Weighted Anderson clusters for a spin-(½, 5/2, ½) Heisenberg strip with three sites, two triangles and one square per cell

Each cell n ∈ ℤ has spins aₙ, bₙ and cₙ of lengths ½, 5/2 and ½ (ħ = 1), and

H = Σₙ [0.5 (aₙ·cₙ + aₙ·bₙ₊₁ + bₙ·aₙ₊₁ + bₙ·cₙ₊₁ + cₙ·bₙ₊₁) + aₙ·aₙ₊₁].

Bound the ground-state energy per cell, e, by sharing each coupling among its copies in a finite cluster, equally and then optimally.

Gaps come from the printed, rounded bounds.

If the translates of K add up to H, then e is at least K's lowest level. All bounds are verified and rounded outwards. On the consecutive sites c₁, a₂, b₂, c₂, a₃, b₃, c₃, a₄ (written c₁…a₄), equal shares give

K = (1/4) (a₂·c₂ + a₃·c₃ + b₂·a₃ + b₃·a₄ + c₁·b₂ + c₂·b₃) + (1/2) (a₂·a₃ + a₃·a₄ + a₂·b₃ + b₂·c₃).

The lowest sectors of K begin at −3.5962 for total spin 0 (20 multiplets), −3.560 for 1 (50), −3.473 for 2 (62) and −3.187 for 3 (63). So e ≥ −3.597.

The lowest multiplet has ⟨a₂·c₂⟩ = 0.246 and ⟨a₃·c₃⟩ = 0.226; ⟨a₂·a₃⟩ = −0.28 and ⟨a₃·a₄⟩ = −0.33; ⟨b₂·a₃⟩ = −1.58 and ⟨b₃·a₄⟩ = −1.65. To first order, moving part of a positive coupling to a copy with a higher mean raises the level. Optimizing and rounding gives

K = 0.7 a₂·c₂ − 0.2 a₃·c₃ + 0.65 a₂·a₃ + 0.35 a₃·a₄ + 0.5 a₂·b₃ + 0.5 b₂·a₃ + 0.5 b₂·c₃ + 0.35 c₁·b₂ + 0.15 c₂·b₃.

The lowest sectors of K begin at −3.574 for total spin 0, −3.554 for 1, −3.510 for 2 and −3.435 for 3. So e ≥ −3.574. This cluster's −3.573 in the table below uses the shares before rounding.

Matrix-product states of bond dimension χ give e ≤ −2.773 (χ = 2), −2.990 (χ = 4), −3.053 (χ = 8), −3.062 (χ = 16) and −3.065 (χ = 32 to 48). For 7 of the 11 clusters tried, picked by their results, the table has the lower bound with equal shares, that level's total spin, and the bound with optimized shares. A gap is the distance to −3.065 as a fraction of |e| ≈ 3.065.

cluster | spins | states | equal shares | total spin | gap | optimized | gap | time
a₁…c₂ | 6 | 576 | −3.618 | 0 | 18% | −3.618 | 18% | 0.02 s
b₁…b₃ | 7 | 3456 | −3.312 | 5/2 | 8.1% | −3.175 | 3.6% | 0.2 s
c₁…a₄ | 8 | 2304 | −3.597 | 0 | 17% | −3.573 | 17% | 0.1 s
a₁…b₃ | 8 | 6912 | −3.301 | 3 | 7.7% | −3.12501 | 2.0% | 0.5 s
b₁…c₃ | 8 | 6912 | −3.332 | 3 | 8.7% | −3.174 | 3.6% | 0.4 s
a₁…c₃ | 9 | 13824 | −3.318 | 7/2 | 8.3% | −3.125 | 2.0% | 1 s
c₁…c₄ | 10 | 27648 | −3.329 | 3 | 8.6% | −3.125 | 2.0% | 7 s

So −3.125 ≤ e ≤ −3.065. The lower bound comes from the row c₁…c₄, whose shares are listed below.

On c₁…c₄, the rounded shares below, listed from left to right, prove e ≥ −3.125. At the optimum, some state of the lowest level gives all copies of a term one mean. The means are uncertified.

term | copies' means at equal shares | new shares | common mean at the optimum | trial state
aₙ·cₙ | 0.24, 0.23, 0.24 | 0, 0.5, 0 | 0.242 | 0.241
aₙ·aₙ₊₁ | −0.28, −0.28 | 0.5, 0.5 | −0.296 | −0.286
aₙ·bₙ₊₁ | −1.66, −1.41 | 0, 0.5 | −1.451 | −1.420
bₙ·aₙ₊₁ | −1.37, −1.66 | 0.5, 0 | −1.449 | −1.420
bₙ·cₙ₊₁ | −1.58, −1.75 | 0.5, 0 | −1.506 | −1.481
cₙ·bₙ₊₁ | −1.72, −1.74, −1.38 | 0.01, 0, 0.49 | −1.494 | −1.481

With coupling J on aₙ·cₙ, aₙ·bₙ₊₁, bₙ·aₙ₊₁, bₙ·cₙ₊₁ and cₙ·bₙ₊₁, the cluster c₁…a₄ has these rounded best shares. The upper bounds use χ ≤ 16.

J | equal-share bound | shares of aₙ·cₙ | aₙ·aₙ₊₁ | bₙ·aₙ₊₁ | cₙ·bₙ₊₁ | e ≥ | e ≤
0.25 | −1.978 | 0.36, −0.11 | 0.64, 0.36 | 0.28, −0.03 | 0.16, 0.09 | −1.943 | −1.689
0.75 | −5.255 | 1, −0.25 | 0.75, 0.25 | 0.75, 0 | 0.5, 0.25 | −5.239 | −4.459
1 | −6.926 | 1.25, −0.25 | 0.75, 0.25 | 1, 0 | 0.75, 0.25 | −6.914 | −5.863
1.5 | −10.285 | 2, −0.5 | 0.7, 0.3 | 1.5, 0 | 1.1, 0.4 | −10.276 | −8.682